Density-matrix bounds for 1,4-diazabutadiene (HNCHCHNH) as the C1–N1 bond stretches, (8e, 8o)

The model geometry is planar C2h, with these bond lengths in Å: C1–N1, C2–N2 1.26; C1–C2 1.48; N1–H1, N2–H4 1.02; C1–H2, C2–H3 1.09. Angles: N1–C1–C2 127°, H2–C1–C2 116°, H1–N1–C1 115°. Dihedrals: N1–C1–C2–N2 180°, H1–N1–C1–C2 0°. From there C1–N1 is set to r = 1.1, 1.26, 1.5, 1.8, 2.1, 2.5 and 3.1 Å, the pieces moving rigidly. At each point H is the Coulomb Hamiltonian of 8 electrons in the 8 natural orbitals of a ¹A′ CASSCF/6-31G solution, with 11 inner orbitals (10 a′, 1 a″) kept full. This finite model is defined by its integrals in double precision, and its lower bounds say nothing about the continuum.

Orbitals at 1.26 Å (Cs labels; main atomic weights):
1 (a′): σ(C1–N1, C1–C2); C1 2s 42%, C2 2p 23%, N1 2p 16%
2 (a′): σ(C–N, C–C, C–H); C1 2p 40%, N1 2p 21%, C2 2p 14%
3 (a′): σ(C1–N1, C1–H2); C1 2p 50%, H2 1s 26%
4 (a″): π(C1–N1); N1 2p 54%, C1 2p 45%
5 (a″): π*(C1–N1); C1 2p 51%, N1 2p 46%
6 (a′): σ*(C–N, C–C, C–H); C1 2s 48%, N1 2p 16%, H2 1s 12%
7 (a′): σ*(C1–H2); C1 2p 42%, H2 1s 40%
8 (a′): σ*(C1–C2); C1 2p 44%, C2 2p 21%, C2 2s 16%

E(r) is H's lowest singlet eigenvalue, in millihartree (mEh) from −186.818 hartree. The correlation energy will mean its depth below the restricted Hartree–Fock solution of H that is reached from Φ, the closed-shell determinant of these orbitals with most weight in that state. How do the lower bounds hold up along this path, and do MP2 or coupled cluster fall below them?

Energy bounds are rounded outwards (lower ones down, upper ones up), and MP2, CCSD and CCSD(T) energies towards E. The bounds' gaps, and the percentages that follow, come from the printed numbers.

⟨H⟩ is linear in the one- and two-electron density matrices (the moments), so its minimum under conditions that every state obeys is a lower bound, here certified in interval arithmetic. The minimizing moments are called the optimum. With annihilators a, occupations n = a†a and their total N, ⟨B†B⟩ ≥ 0 for any linear combination B of monomials aa (D), a†a† (Q) or a†a (G). For aaa (T1) or a†aa (T2), the three-electron terms cancel in ⟨B†B + BB†⟩ ≥ 0. The moments are spin-invariant, and obey the sum rules ⟨X(N − 8)⟩ = ⟨XS_z⟩ = 0 for X = 1 or a†a.

Full CI gives the trial state Ψ (¹A′), which is numerically exact, so the gaps below are the lower bounds' own slack.
r | natural occupations | weight of Φ | correlation energy | E ≤
1.1 Å | 1.99 1.98 1.98 1.95 0.05 0.02 0.02 0.01 | 0.95 | 92.5 | −36.479
1.26 Å | 1.98 1.98 1.98 1.92 0.08 0.02 0.02 0.02 | 0.93 | 110 | −109.433
1.5 Å | 1.98 1.98 1.96 1.85 0.15 0.04 0.02 0.02 | 0.89 | 140 | −82.405
1.8 Å | 1.98 1.98 1.91 1.70 0.30 0.09 0.02 0.02 | 0.80 | 186 | −4.118
2.1 Å | 1.98 1.98 1.78 1.46 0.54 0.22 0.02 0.02 | 0.64 | 213 | 54.592
2.5 Å | 1.98 1.98 1.48 1.18 0.82 0.53 0.02 0.02 | 0.40 | 203 | 88.264
3.1 Å | 1.98 1.98 1.18 1.04 0.96 0.82 0.02 0.02 | 0.25 | 202 | 97.501

Lower bounds, with each gap as a share of the correlation energy:
r | DQ | DQG | DQG+T1 | DQG+T1+T2
1.1 Å | −371 (362%) | −51.08 (16%) | −39.74 (3.5%) | −36.705 (0.24%)
1.26 Å | −510 (364%) | −126.34 (15%) | −113.54 (3.7%) | −109.790 (0.32%)
1.5 Å | −586 (360%) | −102.40 (14%) | −88.24 (4.2%) | −83.135 (0.52%)
1.8 Å | −703 (376%) | −28.3 (13%) | −12.07 (4.3%) | −5.606 (0.80%)
2.1 Å | −828 (414%) | 30.6 (11%) | 46.51 (3.8%) | 52.751 (0.86%)
2.5 Å | −918 (496%) | 67.6 (10%) | 82.35 (2.9%) | 87.283 (0.48%)
3.1 Å | −996 (541%) | 81.40 (8.0%) | 93.72 (1.9%) | 97.126 (0.19%)
mean seconds | 0.3 | 0.4 | 1 | 7.7

Next is the DQG optimum, uncertified. An eigenvalue is the least value of a condition's mean square over B with coefficients of norm 1 (– if above −10⁻⁵).
r | DQG gap | largest difference from Ψ's occupations | T1 eigenvalue | T2 eigenvalue | gap closed by T1
1.1 Å | 14.601 | 0.0056 | −0.0061 | −0.0096 | 78%
1.26 Å | 16.907 | 0.0083 | −0.0081 | −0.012 | 76%
1.5 Å | 19.995 | 0.013 | −0.011 | −0.014 | 71%
1.8 Å | 24.182 | 0.013 | −0.016 | −0.025 | 67%
2.1 Å | 23.992 | 0.072 | −0.023 | −0.037 | 66%
2.5 Å | 20.664 | 0.040 | −0.045 | −0.075 | 71%
3.1 Å | 16.101 | 0.044 | −0.057 | −0.097 | 77%

At 1.26 Å, Ψ has the leading weights |22220000⟩ 0.933, |22202000⟩ 0.031, |12211100⟩ 0.0033 (digits are occupations of that point's natural orbitals, in order). The DQG optimum violates T2, for example on orbitals 1 [σ(C1–N1, C1–C2)], 4 [π(C1–N1)], 5 [π*(C1–N1)] and 6 [σ*(C–N, C–C, C–H)]. Take B₁ = a†₁↓a₆↑a₅↑, B₂ = a†₆↓a₅↑a₁↑ and B₃ = a†₅↓a₅↑a₄↑ (braces are anticommutators).
rounded mean of | Ψ | DQG
{B₁†, B₁} = (1−n₁↓)n₅↑n₆↑ + n₁↓(1−n₅↑)(1−n₆↑) = n₁↓ − n₁↓n₅↑ − n₁↓n₆↑ + n₅↑n₆↑ | 0.9471 | 0.9500
{B₂†, B₂} = n₁↑n₅↑(1−n₆↓) + (1−n₁↑)(1−n₅↑)n₆↓ | 0.0373 | 0.0336
{B₃†, B₃} = n₄↑n₅↑(1−n₅↓) + (1−n₄↑)(1−n₅↑)n₅↓ | 0.0024 | 0.0015
{B₁†, B₂} = [n₅↑ + (1−n₅↑)]a†₆↑a†₆↓a₁↓a₁↑ = a†₆↑a†₆↓a₁↓a₁↑ | −0.0283 | −0.0017
{B₁†, B₃} = [n₅↑ + (1−n₅↑)]a†₅↓a†₆↑a₄↑a₁↓ = a†₅↓a†₆↑a₄↑a₁↓ | 0.0250 | 0.0463
{B₂†, B₃} = −[n₅↑ + (1−n₅↑)]a†₁↑a†₅↓a₆↓a₄↑ = −a†₁↑a†₅↓a₆↓a₄↑ | −0.0059 | −0.0090
For B = B₁ − 3B₂ − 12B₃, the last column gives ⟨B†B + BB†⟩ = 0.9500 + 9×0.0336 + 144×0.0015 + 6×0.0017 − 24×0.0463 − 72×0.0090 = −0.2806, against 0.7734 in Ψ. Alone, this 3×3 block gives E ≥ −126.17, closing 1.0% of the gap.

That optimum also violates T1, for example on orbitals 1 [σ(C1–N1, C1–C2)], 4 [π(C1–N1)], 5 [π*(C1–N1)], 6 [σ*(C–N, C–C, C–H)] and 8 [σ*(C1–C2)]. Take B₁ = a₈↑a₆↑a₄↓ and B₂ = a₈↑a₅↑a₁↓.
rounded mean of | Ψ | DQG
{B₁†, B₁} = n₄↓n₆↑n₈↑ + (1−n₄↓)(1−n₆↑)(1−n₈↑) = 1 − n₄↓ − n₆↑ − n₈↑ + n₄↓n₆↑ + n₄↓n₈↑ + n₆↑n₈↑ | 0.0355 | 0.0387
{B₂†, B₂} = n₁↓n₅↑n₈↑ + (1−n₁↓)(1−n₅↑)(1−n₈↑) | 0.0042 | 0.0001
{B₁†, B₂} = [n₈↑ + (1−n₈↑)]a†₄↓a†₆↑a₅↑a₁↓ = a†₄↓a†₆↑a₅↑a₁↓ | 0.0059 | 0.0090
In the last column the cross term's size exceeds the Cauchy–Schwarz limit √(0.0387×0.0001) = 0.0020. For B = B₁ − 3B₂, ⟨B†B + BB†⟩ = 0.0387 + 9×0.0001 − 6×0.0090 = −0.0144, against 0.0379 in Ψ. Alone, this 2×2 block gives E ≥ −126.28, closing 0.4% of the gap.

At 1.8 Å, where the DQG gap is largest in mEh, Ψ has the leading weights |22220000⟩ 0.795, |22202000⟩ 0.121, |22111100⟩ 0.030. The DQG optimum violates T1, for example on orbitals 3 [σ(C1–N1)], 4 [π(C1–N1)], 5 [π*(C1–N1)] and 6 [σ*(C1–N1)]. Take B₁ = a₆↑a₄↓a₄↑ and B₂ = a₅↓a₄↑a₃↑.
rounded mean of | Ψ | DQG
{B₁†, B₁} = n₄↑n₄↓n₆↑ + (1−n₄↑)(1−n₄↓)(1−n₆↑) = 1 − n₄↑ − n₄↓ − n₆↑ + n₄↑n₄↓ + n₄↑n₆↑ + n₄↓n₆↑ | 0.145 | 0.153
{B₂†, B₂} = n₃↑n₄↑n₅↓ + (1−n₃↑)(1−n₄↑)(1−n₅↓) | 0.003 | −0.002
{B₁†, B₂} = −[n₄↑ + (1−n₄↑)]a†₄↓a†₆↑a₅↓a₃↑ = −a†₄↓a†₆↑a₅↓a₃↑ | −0.015 | −0.027
The last column's −0.002 for B₂ is already impossible, and the cross term makes it worse. For B = B₁ + 4B₂, ⟨B†B + BB†⟩ = 0.153 − 16×0.002 − 8×0.027 = −0.095, against 0.073 in Ψ. Alone, this 2×2 block gives E ≥ −27.9, closing 1.7% of the gap.

That optimum also violates T2, for example on orbitals 3 [σ(C1–N1)], 5 [π*(C1–N1)] and 6 [σ*(C1–N1)]. Take B₁ = a†₃↓a₆↑a₃↑ and B₂ = a†₅↓a₆↑a₅↑.
rounded mean of | Ψ | DQG
{B₁†, B₁} = n₃↑(1−n₃↓)n₆↑ + (1−n₃↑)n₃↓(1−n₆↑) = n₃↓ − n₃↑n₃↓ + n₃↑n₆↑ − n₃↓n₆↑ | 0.010 | 0.005
{B₂†, B₂} = n₅↑(1−n₅↓)n₆↑ + (1−n₅↑)n₅↓(1−n₆↑) | 0.004 | −0.002
{B₁†, B₂} = [n₆↑ + (1−n₆↑)]a†₃↑a†₅↓a₅↑a₃↓ = a†₃↑a†₅↓a₅↑a₃↓ | 0.004 | 0.008
The last column's −0.002 for B₂ is already impossible, and the cross term makes it worse. For B = B₁ − B₂, ⟨B†B + BB†⟩ = 0.005 − 0.002 − 2×0.008 = −0.013, against 0.006 in Ψ. Alone, this 2×2 block gives E ≥ −28.0, closing 1.2% of the gap.

At 3.1 Å, Ψ has the leading weights |22220000⟩ 0.245, |22111100⟩ 0.227, |22202000⟩ 0.217. The DQG optimum violates T1, for example on orbitals 3 [σ(C1–N1)], 4 [π(C1–N1)], 5 [π*(C1–N1)] and 6 [σ*(C1–N1)]. Take B₁ = a₅↑a₃↓a₃↑ and B₂ = a₆↑a₄↓a₃↑.
rounded mean of | Ψ | DQG
{B₁†, B₁} = n₃↑n₃↓n₅↑ + (1−n₃↑)(1−n₃↓)(1−n₅↑) = 1 − n₃↑ − n₃↓ − n₅↑ + n₃↑n₃↓ + n₃↑n₅↑ + n₃↓n₅↑ | 0.375 | 0.475
{B₂†, B₂} = n₃↑n₄↓n₆↑ + (1−n₃↑)(1−n₄↓)(1−n₆↑) | 0.155 | 0.025
{B₁†, B₂} = [n₃↑ + (1−n₃↑)]a†₃↓a†₅↑a₆↑a₄↓ = a†₃↓a†₅↑a₆↑a₄↓ | 0.239 | 0.176
In the last column the cross term's size exceeds the Cauchy–Schwarz limit √(0.475×0.025) = 0.109. For B = B₁ − 2B₂, ⟨B†B + BB†⟩ = 0.475 + 4×0.025 − 4×0.176 = −0.129, against 0.039 in Ψ. Alone, this 2×2 block, the better of two tried, gives E ≥ 81.59, closing 1.2% of the gap.

MP2, CCSD (iterated from the CISD amplitudes) and CCSD(T) are floating-point values for the same H, on the restricted Hartree–Fock solution that Φ relaxes to. A value below a lower bound is marked with the first rung that shows it. A – means that the method was not run, the reference being too poor, or did not converge. Unmarked values lie above E.
r | HOMO–LUMO gap (hartree) | MP2 | CCSD | CCSD(T)
1.1 Å | 0.87 | −17.1 | −36.08 | −36.300
1.26 Å | 0.70 | −87.2 | −108.73 | −109.06
1.5 Å | 0.53 | −57.0 | −80.68 | −81.28
1.8 Å | 0.39 | 26.7 | 0.8 | −1.9
2.1 Å | 0.36 | 200.5 | 73.9 | −8.2 < DQG
2.5 Å | 0.41 | 255.6 | – | –
3.1 Å | 0.43 | 267.8 | – | –
CCSD(T) is below this H's exact energy at 2.1 Å, by at least 52.751 − (−8.2) = 60.951 mEh (29% of the correlation energy).

One point's lower bound and another's upper bound enclose E(3.1 Å) − E(1.26 Å), which the trial energies put at 206.934.
conditions | at least | at most | width over that
DQG | 81.40 − (−109.433) = 190.833 | 97.501 − (−126.34) = 223.841 | 16%
DQG+T1 | 93.72 − (−109.433) = 203.153 | 97.501 − (−113.54) = 211.041 | 3.8%
DQG+T1+T2 | 97.126 − (−109.433) = 206.559 | 97.501 − (−109.790) = 207.291 | 0.35%
DQG proves that 1.26 Å is the lowest of these points in this orbital space, whereas DQ cannot rule out 1.1 Å, 1.5 Å, 1.8 Å, 2.1 Å, 2.5 Å or 3.1 Å.